Two fermions and an impurity in a one-dimensional trap

Two identical fermions A of mass 4 and an atom B of mass 3 move on a continuous line, each in a harmonic trap with ħ = ω = 1. Pairs repel by gδ(x − x′), with g(AB) = 1. E is the third level of odd parity of the internal motion, without the centre of mass's ½.

Bounds are rounded outwards (lower ones down, upper ones up). Gaps come from the printed numbers.

In mass-scaled coordinates this is a plane oscillator, where a pair of reduced mass μ makes a δ line of strength γ = g√μ: 1√(12/7) = 1.3093 for AB. Each ordering fills a wedge of angle φ, with cos²φ = 2 × (12/7)/4² = 3/14 (62.425°) for AAB and cos²φ = (12/7) × (12/7)/3² = 16/49 (55.150°) for ABA. Free levels are 2, 4, 4, 6, 6, 6, 8, 8, …, and hard cores on all three pairs give 3 + 180°/62.425° in AAB, so 4 ≤ E ≤ 5.884.

In the free states with (2, 1) and (0, 3) quanta along and across AA, √π V = 2 × 1.3093 × [[0.1583, 0.2812], [0.2812, 0.5392]] ≈ [[0.415, 0.736], [0.736, 1.412]], with eigenvalues 0.025 and 1.802, so first order estimates 4 + 1.802/√π = 5.017.

Weinstein weakens each line by letting it act on only n Hermite modes. With G their free resolvent, each negative eigenvalue of 1/γ + G(ε) is a level lifted above ε. Take ε = 4.18 and the mode x exp(−x²/2), which leaves 2.68 for the motion across. On one line G = Γ(−1.09)/2Γ(−0.59) = −1.4747. Between lines whose directions differ by θ, √π G = Σⱼ C(2j, j) 4⁻ʲ cos²ʲ⁻¹θ (cos²θ − 2j sin²θ)/(2j + 2 − ε):
AB and the other AB, θ = 180° − 55.150°: −√(16/49) × [−1/2.18 + (25/49)/0.18 − (696/2401)/1.82 − (2080/16807)/3.82 − 0.0482/5.82 + …], so the whole series gives G = −0.7004.
On the normalized difference of the AB modes, 1/γ + G = 0.7638 − 1.4747 + 0.7004 ≈ −0.011. Of three free levels under 4.18, two can stay, so E ≥ 4.18. At 4.23, 0.143 lifts zero of three, too few.

Rayleigh–Ritz with polynomials in each wedge's polar coordinates gives upper bounds. Gaps are relative to the shift from 4, about 0.734.
n | trial functions | lower | upper | gap | time
1 | hard cores | 4.18 | 5.89 | 233% | 40 ms
2 | 12 | 4.72 | 5.40 | 93% | 40 ms
4 | 40 | 4.73313 | 4.73386 | 0.099% | 50 ms
8 | 84 | 4.733752 | 4.733832 | 0.011% | 70 ms
16 | 180 | 4.733820 | 4.733832 | 0.0016% | 0.12 s
32 | 288 | 4.7338300 | 4.7338319 | 0.00026% | 0.24 s
So 4.7338300 ≤ E ≤ 4.7338319.

The same methods enclose the other low levels of this symmetry.
level | free | bounds (lower at n = 8) | all cores hard
lowest | 2 | [2.822663, 2.822689] | 1 + 180°/62.425° ≈ 3.883 in AAB
second | 4 | [4.014268, 4.014269] | 1 + 180°/55.150° ≈ 4.264 in ABA
fourth | 6 | [6.011954, 6.011956] | 3 + 180°/55.150° ≈ 6.264 in ABA
fifth | 6 | [6.293858, 6.293860] | 1 + 360°/62.425° ≈ 6.767 in AAB
sixth | 6 | [6.67384, 6.67402] | 5 + 180°/62.425° ≈ 7.883 in AAB

Scaling all couplings:
g(AB) | lower at n = 16 | upper
0.1 | 4.0981280 | 4.0981281
0.5 | 4.4282631 | 4.4282656
2 | 5.124217 | 5.124250
10 | 5.758637 | 5.758675